Diffusion coefficient of a generalized exclusion process with up to 2 particles a site

Each site of an infinite chain holds 0 to 2 particles. Strings of adjacent sites change at these rates:
10 ⇌ 01: 2 both ways
11 ⇌ 02: 6 forward, 3 back
20 ⇌ 11: 3 forward, 6 back
21 ⇌ 12: 4 both ways
In equilibrium the sites are independent, and 0, 1, 2 have probabilities 1/4, 1/4, 1/2. Particles are conserved, so there is no gap: if nothing else is conserved, hydrodynamics predicts that a wave of small wave number k relaxes at the rate Dk². Bound the Green–Kubo coefficient D.

Bounds are rounded outwards (lower ones down, upper ones up). Percentages come from the printed bounds, and the one after “at least” is rounded down.

The density is 5/4, and the particle number's variance per site is χ = 11/16. By the Varadhan–Spohn formula, Dχ is the infimum of ΣPc(d + δG)². The sum is over the forward moves, of probability P, rate c and particle displacement d, and δG is the change in any weighted count G of local patterns. G = 0 gives Dχ ≤ (1/16)(2) + (1/16)(6) + (1/8)(3) + (1/8)(4) = 11/8, so D ≤ 2.

Upper bounds. Let N count a pattern, with * for any site. Scaling one count optimally removes b²/A, where b = ΣPc·d·δG and A = ΣPc·δG². For G = N(12) − N(21), the flux Pc splits by (d, δG) as (1, −1): 9/32, (1, 0): 11/16, (1, 1): 11/32, (1, 2): 1/16. The distinct gains from a pattern of up to 3 sites that contains no 0, alone or less its mirror image:
G | b | A | D ≤
N(12) | 3/32 | 11/16 | 1.982
N(112) | 3/128 | 313/512 | 1.999
N(122) | 3/64 | 51/128 | 1.992
N(12) − N(21) | 3/16 | 7/8 | 1.942
N(112) − N(211) | 3/64 | 113/256 | 1.993
N(122) − N(221) | 3/32 | 35/64 | 1.977
Together, N(12) − N(21), N(122) − N(221) and N(112) − N(211) have A = [[224,80,80], [80,140,46], [80,46,113]]/256 and b = (3/16, 3/32, 3/64). The weights −A⁻¹b = (−0.215, −0.0734, 0.0761) remove b·A⁻¹b, and give D ≤ 1.937.

Lower bounds. Take other reversible rates a, of either sign, on the same moves, such that forward minus backward rates in a window equal h(window less its last site) − h(window less its first). Then ΣPa·δG = 0 for every G, and Cauchy–Schwarz gives Dχ ≥ (ΣPad)²/Σ(Pa²/c).
With each rule padded to 2 sites, take a = 1 for 10→01, 10 for 11→02, 5 for 20→11, 4 for 21→12. Then h = [1] + 5[2], where brackets test a pattern. So Dχ ≥ (29/16)²/(251/96), and D ≥ 1.827.
With each rule padded to 4 sites, take a = 4 for 0100→0010, 7 for 0101→0011, 4 for 0102→0012, 7 for 1100→1010, 10 for 1101→1011, 7 for 1102→1012, 4 for 2100→2010, 7 for 2101→2011, 4 for 2102→2012, 26 for 0110→0020, 26 for 0111→0021, 30 for 0112→0022, 26 for 1110→1020, 26 for 1111→1021, 30 for 1112→1022, 22 for 2110→2020, 22 for 2111→2021, 26 for 2112→2022, 13 for 0200→0110, 13 for 0201→0111, 11 for 0202→0112, 13 for 1200→1110, 13 for 1201→1111, 11 for 1202→1112, 15 for 2200→2110, 15 for 2201→2111, 13 for 2202→2112, 9 for 0210→0120, 14 for 0211→0121, 11 for 0212→0122, 14 for 1210→1120, 19 for 1211→1121, 16 for 1212→1122, 11 for 2210→2120, 16 for 2211→2121, 13 for 2212→2122. Then h = 4[*1*] + 3[*11] + 13[*2*] + 2[*22] − 3[1*1] + 3[11*] − 8[112] + 8[121] + 2[2*2] − 8[211] − 4[212] + 2[22*] − 4[222]. So Dχ ≥ (169/32)²/(2713/128), and D ≥ 1.914.

Optimizing over all patterns, or all such rates, within a window:
sites | independent choices of a | D ≥ | D ≤ | seconds
2 | 2 | 1.827 | 1.942 | <0.01
3 | 2 | 1.827 | 1.9358 | 0.07
4 | 8 | 1.915 | 1.9346 | 0.04
5 | 16 | 1.918 | 1.9344 | 0.6
6 | 54 | 1.9300 | – | 0.4

So 1.9300 ≤ D ≤ 1.9344, a width of 0.23% of the upper bound. The uncorrelated estimate G = 0 is too high by at least 3.3%. With the same rates at other densities (a on 5 sites, G on 4):
density | bound from G = 0 | D ≥ | D ≤
13/92 | 1.794 | 1.777 | 1.778
1/2 | 1.772 | 1.716 | 1.723
39/22 | 2.559 | 2.521 | 2.528
333/172 | 3.226 | 3.217 | 3.219